Two unequal rooms joined by three doors

The hard box 0 < x < 8, 0 < y < 8 has a thin hard wall at x = 6, open for 0 < y < 1, 2 < y < 5 and 6 < y < 7. Bound the lowest levels of the continuum −∇².

Bounds, including those on the lowest level's shift, are rounded outwards (lower ones down, upper ones up). Gaps, percentages and the shift come from the printed numbers.

Without the wall, the first levels are π²/32 = 0.3084 and 5π²/64 = 0.7711. With the doors shut, the first is 25π²/576 = 0.42837. At energy E, the mode sin qy with q = mπ/8 has κ = √(q² − E), and with unit value at the wall and zero at both ends, its slope drops there by D = κ(coth 6κ + coth 2κ).

Weinstein's method lowers the levels by relaxing ψ = 0 on the wall to the single condition ∫gψ dy = 0. Take g = 3 on (1, 1.25), 3 on (1.25, 1.75), 10 on (1.75, 2), 12 on (5, 5.25), 4 on (5.25, 5.75), 6 on (5.75, 6), 4 on (7, 7.25) and 1 on (7.25, 8), so that G = ∫g sin qy dy = [3 cos(q) + 7 cos(7q/4) − 10 cos(2q) + 12 cos(5q) − 8 cos(21q/4) + 2 cos(23q/4) − 6 cos(6q) + 4 cos(7q) − 3 cos(29q/4) − cos(8q)]/q. At E = 0.384:

m | κ | D | G | G²/D ≤
1 | 0.479361i | −1.4269 | 8.7593 | −53.77
2 | 0.4825 | 1.132 | −2.050 | 3.72
3 | 1.002 | 2.041 | 5.889 | 17.00
4 | 1.4434 | 2.896 | 5.474 | 10.35
5 | 1.863 | 3.728 | −3.883 | 4.05
6 | 2.273 | 4.547 | −3.185 | 2.24
7 | 2.678 | 5.356 | 1.197 | 0.27
8 | 3.080 | 6.160 | −6.958 | 7.86
9 | 3.4795 | 6.959 | 0.155 | 0.01
10 | 3.878 | 7.756 | 2.851 | 1.05

The later terms add at most 6.18, for a total of at most −1.04. A negative total means that the constraint removes the one level below E, so λ₁ ≥ 0.384. From above, let ψ solve −∇²ψ = Eψ in each room. Across the doors it is piecewise linear, with 0 at the ends and 0 at 0.5, 4 at 2.5, 6 at 3.5, 5 at 4.5 and 1 at 6.5. Its transform is F = [−8 sin(2q) + 6 sin(5q/2) + 3 sin(7q/2) + 9 sin(9q/2) − 10 sin(5q) − 2 sin(6q) + 4 sin(13q/2) − 2 sin(7q)]/q². At E = 0.391:

m | κ | D | F | F²D ≤
1 | 0.486608i | −1.8252 | 12.3550 | −278.6
2 | 0.4752 | 1.121 | 3.302 | 12.3
3 | 0.99846 | 2.0344 | −7.1877 | 105.2
4 | 1.441 | 2.891 | −4.389 | 55.7
5 | 1.8613 | 3.725 | 2.753 | 28.3
6 | 2.2717 | 4.544 | 1.473 | 9.9
7 | 2.677 | 5.354 | −0.697 | 2.7
8 | 3.0787 | 6.157 | 1.621 | 16.2
9 | 3.4785 | 6.957 | 0.048 | 0.1
10 | 3.877 | 7.754 | −1.348 | 14.1

The later terms add at most 28.7, for a total of at most −5.4. This has the sign of ∫|∇ψ|² − Eψ², so λ₁ ≤ 0.391. With several functions of each kind the sums become matrices, whose negative eigenvalues count the levels. The first row below starts afresh, with a constant g on each piece of wall and a single hat function in each door, and later rows subdivide these, most finely near the wall's tips.

functions g, ψ | λ₁ | λ₂ | λ₃ | λ₄ | λ₁'s gap/shift | time
3, 3 | 0.380 to 0.398 | 0.862 to 0.881 | 0.980 to 1.065 | 1.523 to 1.586 | 43% | 0.1 s
11, 10 | 0.3847 to 0.3884 | 0.8681 to 0.8717 | 1.001 to 1.019 | 1.552 to 1.565 | 8.8% | 0.2 s
22, 23 | 0.38594 to 0.38686 | 0.8692 to 0.8702 | 1.006 to 1.012 | 1.556 to 1.560 | 2.2% | 0.3 s
49, 52 | 0.386328 to 0.386404 | 0.8696 to 0.8698 | 1.008 to 1.009 | 1.557 to 1.558 | 0.18% | 0.9 s

The shift of λ₁ from the shut room is 0.04196 to 0.04205, and the table divides by the first. That is 35% of what removing the wall would give, with 63% of it open.